Weighted clusters for the transverse-field Ising antiferromagnet on the octahedral lattice, h = 1.2

Spins 1/2 with Pauli matrices X, Y, Z sit on the infinite octahedral lattice (corner-sharing octahedra, as the anions of a cubic perovskite). Its 3D cell has three sites (A1 to A3), and A2(−1,0,0) is A2 shifted by (−1,0,0) cells. Each cell's twelve bonds are equivalent, with J = 1: A1–A2, A1–A2(−1,0,0), A1–A2(0,0,1), A1–A2(−1,0,1), A1–A3, A1–A3(−1,0,0), A1–A3(0,1,0), A1–A3(−1,1,0), A2–A3, A2–A3(0,1,0), A2–A3(0,0,−1), A2–A3(0,1,−1).
H = Σ J ZᵢZⱼ − h Σ Xᵢ counts each bond once, with h = 1.2. Bound the ground-state energy per site, e.

Bounds are rounded outwards (lower ones down, upper ones up). Unless stated otherwise, gaps and percentages come from the printed numbers.

Let z be the mean of ⟨ZZ⟩ over the bonds and x that of ⟨X⟩ over the sites. Then e = 4z − 1.2 x. A site's X term anticommutes with its half of its bonds, of norm 4. Their squares add, so e ≥ −√(1.2² + 4²) ≥ −4.1762.

Any state bounds e from above. These repeat a unit along the given cell vectors, perhaps with commuting or disjoint gates on top, so that interval arithmetic can evaluate them on the infinite lattice.
optimized unit | repeated by | e ≤
three unentangled spins | (1,0,0) (0,1,0) (0,0,1) | −1.8533
three spins with 12 commuting gates exp(−iθSᶻSᶻ), one a bond, in local axes | (1,0,0) (0,1,0) (0,0,1) | −1.8820
one 12-site cluster | (1,1,0) (1,0,−2) (1,−1,0) | −1.8698
one 12-site cluster joined by three 4-site gates | (1,1,0) (1,0,−2) (1,−1,0) | −1.8822

For Anderson's cluster bound, spread one cell's total couplings, 12 for z and −3.6 for x, over the matching terms in a cluster, to make an operator W. Averaged over its symmetry copies, ⟨W⟩ = 3e in the ground state, so e ≥ λ/3 for its lowest eigenvalue λ. The weights can be tuned, and other terms added with weights that cancel over equivalent places, since neither changes that average. These are six of 48 clusters tried with tuned weights, each the best trade-off of bound and simplicity in its size range, except V, picked as a weaker contrast:
I, A1 with four of its eight neighbours: A1, A2(−1,0,0), A3(−1,0,0), A3(−1,1,0), A2(−1,0,1)
II, a square with two of its 18 neighbours: A1, A2, A1(1,0,0), A2(0,0,1), A3, A3(0,1,0)
III, A1 with its eight neighbours: A1, A2, A3, A2(−1,0,0), A2(0,0,1), A3(−1,0,0), A3(0,1,0), A2(−1,0,1), A3(−1,1,0)
IV, A1 with its eight neighbours and two further sites: A1, A2, A3, A2(−1,0,0), A2(0,0,1), A3(−1,0,0), A3(0,1,0), A2(−1,0,1), A3(−1,1,0), A1(1,0,0), A1(−1,0,0)
V, a square with six of its 16 neighbours and one further site: A1, A2, A1(0,0,−1), A2(−1,0,0), A1(−1,0,0), A1(−1,0,−1), A2(−2,0,0), A3(−1,0,0), A3(−1,1,0), A3(−1,0,−1), A3(−1,1,−1)
VI, a square with two of its 18 neighbours and eight further sites: A1, A2, A1(1,0,0), A2(0,0,1), A3, A3(0,1,0), A1(0,1,0), A1(0,−1,0), A2(0,1,0), A2(0,−1,0), A1(1,1,0), A1(1,−1,0), A2(0,1,1), A2(0,−1,1)

The table has certified lower bounds on e, with the number of free weights in brackets. The gap is from a row's best bound to the best trial state's energy, relative to that energy's magnitude, 1.8822.
cluster | sites | bonds | equal weights | tuned weights | added pair terms | added three-site terms | gap | seconds
I | 5 | 8 | −2.3976 | −2.0669 (2) | −2.0300 (4) | −2.0280 (11) | 7.7% | <0.1
II | 6 | 12 | −2.0280 | none free | none free | none free | 7.7% | 0.1
III | 9 | 16 | −2.3300 | −1.9954 (2) | −1.9934 (4) | −1.9829 (11) | 5.4% | 0.6
IV | 11 | 24 | −2.0135 | −1.9783 (4) | −1.9505 (11) | −1.9468 (35) | 3.4% | 5
V | 11 | 20 | −2.6585 | −1.9928 (6) | −1.9783 (27) | −1.9654 (117) | 4.4% | 16
VI | 14 | 28 | −2.1594 | −1.9747 (5) | −1.9455 (17) | not run | 3.4% | 18
On VI, tuned weights close 67% of the gap from −2.1594 and added pair terms 11%.

Number the sites of IV from 1 to 11. Each row's terms share its weight evenly.
for | terms | equal weight | mean in a ground state of that W | tuned weight
z | 1–2, 1–3, 1–4, 1–5, 1–6, 1–7, 1–8, 1–9 | 4 | −0.378 | 7.05
z | 2–3, 2–7, 3–5, 4–6, 4–9, 5–7, 6–8, 8–9 | 4 | −0.162 | 3.74
z | 2–10, 3–10, 4–11, 5–10, 6–11, 7–10, 8–11, 9–11 | 4 | −0.368 | 1.21
x | 1 | −18/55 | 0.400 | −1.52
x | 2, 3, 4, 5, 6, 7, 8, 9 | −144/55 | 0.722 | −1.97
x | 10, 11 | −36/55 | 0.593 | −0.11
Equal weights let z be −0.378 on 1–2 but −0.162 on the equivalent 2–3. Tuning gives these two terms the weights 0.88 and 0.47, and both means become −0.299 in a mixture of the tuned W's lowest states. With these rounded weights, interval Cholesky factorization proves W ≥ −5.9348, so e ≥ −1.9783.

That optimum still tells apart operators that the lattice makes equivalent. Added terms equalize the sets (a), (b) and (c) in turn, each the best of up to four tried, using five of the seven further free weights.
set | added terms | mean just before its turn | weight
(a) | Y₁Y₂, Y₁Y₃, Y₁Y₄, Y₁Y₅, Y₁Y₆, Y₁Y₇, Y₁Y₈, Y₁Y₉ | 0.135 | −0.81
(a) | Y₂Y₃, Y₂Y₇, Y₄Y₆, Y₄Y₉, Y₃Y₅, Y₅Y₇, Y₆Y₈, Y₈Y₉ | 0.204 | 0.87
(a) | Y₂Y₁₀, Y₃Y₁₀, Y₅Y₁₀, Y₇Y₁₀, Y₄Y₁₁, Y₆Y₁₁, Y₈Y₁₁, Y₉Y₁₁ | 0.140 | −0.06
(b) | Z₁Z₁₀, Z₁Z₁₁ | 0.459 | −0.48
(b) | Z₂Z₅, Z₃Z₇, Z₄Z₈, Z₆Z₉ | 0.619 | 0.48
(c) | X₁X₂, X₁X₃, X₁X₄, X₁X₅, X₁X₆, X₁X₇, X₁X₈, X₁X₉ | 0.393 | 0.69
(c) | X₂X₃, X₂X₇, X₄X₆, X₄X₉, X₃X₅, X₅X₇, X₆X₈, X₈X₉ | 0.361 | −0.47
(c) | X₂X₁₀, X₃X₁₀, X₅X₁₀, X₇X₁₀, X₄X₁₁, X₆X₁₁, X₈X₁₁, X₉X₁₁ | 0.384 | −0.22
The six earlier weights are now 7.35, 3.75, 0.9, −2.21, −1.33, −0.06. With this rounding, W ≥ −5.8582, so e ≥ −1.9528, a gain of 0.0255. With unrounded weights, the three steps bring 41%, 47% and 12% of the gain. The table's −1.9505 comes from a separate certificate, with all eleven free weights tuned to seven decimals.

The best lower bound is the table's entry for VI with added pair terms, whose certificate isn't printed. So −1.9455 ≤ e ≤ −1.8822, which is 0.0289 to 0.0922 below the unentangled state's −1.8533. Diagonalizing 12 sites with periods (1,1,1) (1,1,−1) (1,−1,1) gives an uncertified −1.9295.
uncertified mean | optimum of cluster VI | best trial state | difference × coefficient in e
z | −0.2999 | −0.2990 | 0.0036
x | 0.6216 | 0.5717 | 0.0599
The last column adds up to 0.0635, which differs from cluster VI's gap of 0.0633 owing to rounding.

Retuning cluster IV, without added terms, at other values of h gives these bounds, beside its uncertified means:
h | e ≥ | z | x
0.45 | −1.5427 | −0.33 | 0.51
0.7 | −1.6760 | −0.32 | 0.56
0.95 | −1.8213 | −0.31 | 0.60
1.45 | −2.1466 | −0.28 | 0.69
1.7 | −2.3255 | −0.27 | 0.74
2.2 | −2.7109 | −0.24 | 0.80
Used as a trial state at another h, the original ground state has energy e + (−x)(h − 1.2), which can't be below that row's bound. Since e ≤ −1.8822, h = 2.2 gives x ≤ (−2.7109 + 1.8822)/(−1) ≤ 0.829 and h = 0.45 gives x ≥ (−1.5427 + 1.8822)/0.75 ≥ 0.452.